Ground-state phase diagram of the Ising model on the tetragonal hyperhoneycomb net

The infinite tetragonal hyperhoneycomb net has sites (0,1,−1), (0,0,0), (0,0,2), (1,0,3), repeated with periods (2,0,0), (0,2,0) and (1,1,6), with metric R² = 3x² + 3y² + z². Each site has a spin σ = ±1, and H = Σ J σᵢσⱼ, counting each pair once, with couplings labelled by symmetry class.

class | R² | example | pairs per site
1 | 4 | (0,1,−1) to (0,0,0), Δz = ±1 | 1
1′ | 4 | (0,0,0) to (0,0,2), Δz = ±2 | 1/2
2′ | 12 | (0,0,0) to (0,2,0), ends share 1 class-1 neighbour | 1
2″ | 12 | (0,0,0) to (2,0,0) | 1

Bound the ground-state energy per site, E₀, for all real J₁, J₁′, J₂′ and J₂″.

With spatial averages C = ⟨σᵢσⱼ⟩, the energy per site is E = J₁C₁ + (1/2)J₁′C₁′ + J₂′C₂′ + J₂″C₂″. An inequality that holds in every state of a small cluster can be averaged over all the cluster's symmetry images. That makes it a linear constraint on these moments in any configuration, periodic or not. Below, a, b, c, … are the values on a cluster's sites, in order, and brackets give the classes of their pairs.

On the triangle a (0,1,−1), b (0,0,0), c (0,2,0) [ab, ac in class 1; bc in 2′], ⟨(b+c−a)²⟩ = 3 − 4C₁ + 2C₂′ ≥ 1, as the sum is odd, so L₁ = 1 − 2C₁ + C₂′ ≥ 0.
On the sites of L₁, (a+b+c)² ≥ 1 gives L₂ = 1 + 2C₁ + C₂′ ≥ 0.
On the rectangle a (2,0,0), b (2,0,2), c (0,0,2), d (0,0,0) [ab, cd in 1′; bc in 2′; da in 2″], one of a = b, b = c, c = d, d ≠ a must fail. Their failure rates obey 2(1 − C₁′)/2 + (1 − C₂′)/2 + (1 + C₂″)/2 ≥ 1, or L₃ = 2 − 2C₁′ − C₂′ + C₂″ ≥ 0.
On the rectangle a (2,0,2), b (2,0,0), c (0,0,0), d (0,0,2) [ab, cd in 1′; da in 2′; bc in 2″], one of a = b, b = c, c = d, d ≠ a must fail. Their failure rates obey 2(1 − C₁′)/2 + (1 − C₂″)/2 + (1 + C₂′)/2 ≥ 1, or L₄ = 2 − 2C₁′ + C₂′ − C₂″ ≥ 0.
On the rectangle a (2,0,2), b (0,0,2), c (0,0,0), d (2,0,0) [bc, da in 1′; ab in 2′; cd in 2″], one of a = b, b ≠ c, c ≠ d, d ≠ a must fail. Their failure rates obey (1 − C₂′)/2 + 2(1 + C₁′)/2 + (1 + C₂″)/2 ≥ 1, or L₅ = 2 + 2C₁′ − C₂′ + C₂″ ≥ 0.
On the rectangle a (2,0,0), b (0,0,0), c (0,0,2), d (2,0,2) [bc, da in 1′; cd in 2′; ab in 2″], one of a = b, b ≠ c, c ≠ d, d ≠ a must fail. Their failure rates obey (1 − C₂″)/2 + 2(1 + C₁′)/2 + (1 + C₂′)/2 ≥ 1, or L₆ = 2 + 2C₁′ + C₂′ − C₂″ ≥ 0.

These, with the obvious 1 − C₂′ ≥ 0, 1 + C₂″ ≥ 0 and 1 − C₂″ ≥ 0, enclose a polytope with 9 vertices. As E is linear, its least value at a vertex bounds E₀ from below.

vertex | k with Lₖ = 0 | C₁ | C₁′ | C₂′ | C₂″ | E
I | 1, 3, 4 | 1 | 1 | 1 | 1 | (2J₁ + J₁′ + 2J₂′ + 2J₂″)/2
II | 1, 5, 6 | 1 | −1 | 1 | 1 | (2J₁ − J₁′ + 2J₂′ + 2J₂″)/2
III | 2, 3, 4 | −1 | 1 | 1 | 1 | (J₁′ + 2J₂′ + 2J₂″ − 2J₁)/2
IV | 2, 5, 6 | −1 | −1 | 1 | 1 | (2J₂′ + 2J₂″ − 2J₁ − J₁′)/2
V | 1, 2, 3, 4 | 0 | 1 | −1 | −1 | (J₁′ − 2J₂′ − 2J₂″)/2
VI | 1, 2, 5, 6 | 0 | −1 | −1 | −1 | (−J₁′ − 2J₂′ − 2J₂″)/2
VII | 1, 3, 5 | 1 | 0 | 1 | −1 | J₁ + J₂′ − J₂″
VIII | 1, 2, 4, 6 | 0 | 0 | −1 | 1 | J₂″ − J₂′
IX | 2, 3, 5 | −1 | 0 | 1 | −1 | J₂′ − J₁ − J₂″

Periodic structures realize these:
I: σ = +1 everywhere.
II: σ = −1 only where 2x + z ≡ 1, 2 mod 4 (4-site cell).
III: σ = −1 only where z ≡ 1 mod 2 (4-site cell).
IV: σ = −1 only where z ≡ 2 mod 3 (4-site cell).
V: σ = −1 only where x − y ≡ 0, 1 mod 4 (8-site cell).
VI: σ = −1 only where x + y + z ≡ 0 mod 4 (8-site cell).
VII: σ = −1 only at (0,1,−1), (0,0,0), (0,2,0), (0,0,2), (2,0,2), (1,0,3), (3,0,3), (1,0,5), with periods (1,1,6), (4,0,0), (0,4,0) (16-site cell).
VIII: σ = −1 only at (0,1,−1), (2,1,−1), (0,0,0), (2,0,0), (0,0,2), (0,2,2), (3,0,3), (3,2,3), with periods (1,1,6), (4,0,0), (0,4,0) (16-site cell).
IX: σ = −1 only at (2,1,−1), (0,0,0), (0,2,0), (0,0,2), (2,0,2), (1,2,3), (3,2,3), (3,0,5), with periods (1,1,6), (4,0,0), (0,4,0) (16-site cell).

As all 9 are realized, the bound is always exact. A realized vertex is a ground state wherever no adjacent vertex (in brackets) is lower, for example:
VII: J₁′ + 4J₂″ ≥ 0 (I), 4J₂″ ≥ J₁′ (II), J₁′ ≥ 2J₁ + 4J₂′ (V), 2J₁ + J₁′ + 4J₂′ ≤ 0 (VI), J₁ ≤ 0 (IX).
VIII: 2J₁ + J₁′ + 4J₂′ ≥ 0 (I), 2J₁ + 4J₂′ ≥ J₁′ (II), J₁′ + 4J₂′ ≥ 2J₁ (III), 4J₂′ ≥ 2J₁ + J₁′ (IV), J₁′ ≥ 4J₂″ (V), J₁′ + 4J₂″ ≤ 0 (VI).
IX: J₁′ + 4J₂″ ≥ 0 (III), 4J₂″ ≥ J₁′ (IV), 2J₁ + J₁′ ≥ 4J₂′ (V), 2J₁ ≥ J₁′ + 4J₂′ (VI), J₁ ≥ 0 (VII).

The last table starts from the box in which each moment has its own range, and admits the Lₖ by cluster size. It counts the region's vertices and those that a structure realizes. The searches whose results were kept took 0.6 s.

inequalities | vertices | realized | relative volume
none | 16 | 4 | 3.00
up to 3 sites | 12 | 6 | 1.50
up to 4 sites | 9 | 9 | 1.00